The 4dσ level of NC¹²⁺ at R = 2.5 bohr

An electron in ℝ³ has H = −½Δ − 7/r_A − 6/r_B in atomic units, with A and B fixed 2.5 apart. In ξ = (r_A+r_B)/2.5 and η = (r_B−r_A)/2.5, 4dσ has axial angular momentum m = 0, one node in ξ and 2 nodes in η. We enclose the 4dσ eigenvalue E.

Bounds are rounded outwards (lower ones down, upper ones up). Gaps and percentages come from the printed numbers, unless stated otherwise.

At R = 0 the level is the 4d state of charge 13, at −169/32. 2sσ, 3pσ and 4dσ never cross, so at large R they end at −49/8 (n = 2 on A), −9/2 (n = 2 on B) and −49/18 (n = 3 on A), 4dσ with parabolic numbers n₁ = 1, n₂ = 1.

With E = −(8/25)p², 2r_Ar_B(H−E) splits into
X = −∂(ξ²−1)∂ + p²(ξ²−1) − 32.5ξ on ξ > 1 and Y = −∂(1−η²)∂ + p²(1−η²) − 2.5η on |η| < 1.
Let α be X's second eigenvalue, and β Y's third. Both grow with p, and they cancel at the p of 4dσ. So any p and λ with α ≥ λ ≥ −β prove E ≥ −(8/25)p², and the reverse inequalities prove the reverse.

For a lower bound take p = 4.02 and λ = −15.9, and put ν = 32.5/2p = 1625/402 and x = 8.04(ξ−1). Expand in Laguerre functions, f = e^(−x/2) Σ cₖLₖ(x). X is the diagonal 16.08(k+1/2) − ν(ν−1) − 32.5, plus D†D with D = x d/dx + x/2 − 1223/402. D†D is a sum of squares that link neighbouring k. Dropping the squares that reach k ≥ 4 can only lower X + 15.9. It leaves a diagonal tail ≥ 43.4 and this form, exact in the proof and rounded here:
−20.86c₀² − 4.778c₁² + 11.30c₂² + 27.38c₃² + (3.042c₀ + c₁)² + (2.042c₁ + 2c₂)² + (1.042c₂ + 3c₃)².
Gaussian elimination, here and below on the exact form, gives the pivots −11.6 (c₀), 1.19 (c₁), 2.38 (c₂), 32.3 (c₃). Each negative one counts an eigenvalue under λ, and with one negative pivot, α ≥ −15.9.

On series Σ (2l+1)uₗPₗ(η) of Legendre polynomials, Y − 15.9 has the form Σ [(2l+1)(l²+l−18.4)uₗ² + 2.5(l+1)(uₗ−uₗ₊₁)² + 16.1604(l+1)(l+2)(uₗ−uₗ₊₂)²/(2l+3)]. Dropping the squares that reach l ≥ 8 leaves a tail ≥ 53.6 and this symmetric 8×8 band matrix:
l | diagonal | to l+1 | to l+2 | pivot
0 | −5.126 | −2.5 | −10.77 | −5.13
1 | −22.31 | −5 | −19.39 | −21.1
2 | −11.02 | −7.5 | −27.70 | 11.6
3 | 28.00 | −10 | −35.91 | 40.7
4 | 108.7 | −12.5 | −44.07 | 22.8
5 | 243.2 | −15 | −52.21 | 149
6 | 383.4 | −17.5 | – | 247
7 | 633.7 | – | – | 606
With 2 negative pivots, β ≥ 15.9 and E ≥ −(8/25)(4.02)² ≥ −5.172.

For an upper bound keep every square, but set the coefficients with k ≥ 4 or l ≥ 8 to zero, which can only raise α and β. At p = 4, λ = −15.92 and ν = 65/16, X + 15.92 gives
−21.02c₀² − 5.021c₁² + 10.98c₂² + 26.98c₃² + (3.063c₀ + c₁)² + (2.063c₁ + 2c₂)² + (1.063c₂ + 3c₃)² + (0.0625c₃)²,
with pivots −11.6 (c₀), 1.04 (c₁), −0.284 (c₂), 71.8 (c₃), so α < −15.92. Y − 15.92 gives Σ [(2l+1)(l²+l−18.42)uₗ² + 2.5(l+1)(uₗ−uₗ₊₁)² + 16(l+1)(l+2)(uₗ−uₗ₊₂)²/(2l+3)]:
l | diagonal | to l+1 | to l+2 | pivot
0 | −5.253 | −2.5 | −10.67 | −5.25
1 | −22.56 | −5 | −19.2 | −21.4
2 | −11.50 | −7.5 | −27.43 | 10.2
3 | 27.32 | −10 | −35.56 | 38.9
4 | 107.8 | −12.5 | −43.64 | 9.88
5 | 242.1 | −15 | −51.69 | 45.2
6 | 442.4 | −17.5 | – | −576
7 | 720.7 | – | – | 760
With 3 negative pivots, β < 15.92 and E < −5.120.

Keeping N Laguerre and L Legendre terms, and tuning p, gives these bounds on E. The spreads are the distances between the two bounds on α, and on β, at the true p.
N | L | α spread | β spread | lower | upper | gap/(−E) | time
0 | 0 | – | – | −10.5 | none | – | 5 ms
3 | 4 | 0.07 | 3 | −5.48 | −4.95 | 10% | 7 ms
3 | 6 | 0.07 | 0.6 | −5.24 | −5.11 | 2.5% | 6 ms
4 | 8 | 2×10⁻⁶ | 0.007 | −5.1311 | −5.1298 | 0.025% | 7 ms
4 | 10 | 2×10⁻⁶ | 3×10⁻⁵ | −5.1299238 | −5.1299186 | 0.00010% | 8 ms
4 | 12 | 2×10⁻⁶ | 5×10⁻⁸ | −5.12991909 | −5.12991881 | 5.5×10⁻⁶% | 7 ms
The first row, with no squares, solves 6p + 16.25/p − 264.0625/p² = 29. With long cuts but one whole group of squares omitted, the bound is −8.45 without p²(1−η²) (65% too low), −5.86 without D†D (14% too low) and −5.51 without 2.5(1−η) (7.4% too low).

Uncertified, the eigenfunctions of X and Y for 4dσ have ⟨ξ⟩ = 1.435, ⟨ξ²⟩ = 2.189, ⟨η⟩ = 0.248 and ⟨η²⟩ = 0.302. So ⟨1/r_A⟩ = (4/5)(1.435 + 0.248)/(2.189 − 0.302) = 0.714, ⟨1/r_B⟩ = (4/5)(1.435 − 0.248)/(2.189 − 0.302) = 0.503. Their unrounded values give ⟨−½Δ⟩ = 2.88 and, by the virial theorem, dE/dR = 0.90.

Going through the components of 4d, cuts that reach a gap of 0.01% before rounding give:
level | ξ, η nodes | p | N | L | E
4dσ | 1, 2 | 4.0 | 4 | 9 | [−5.1300, −5.1299]
4dπ | 1, 1 | 3.6 | 4 | 6 | [−4.1623, −4.1619]
4dδ | 1, 0 | 3.2 | 4 | 6 | [−3.2971, −3.2969]
This proves 4dσ < 4dπ < 4dδ.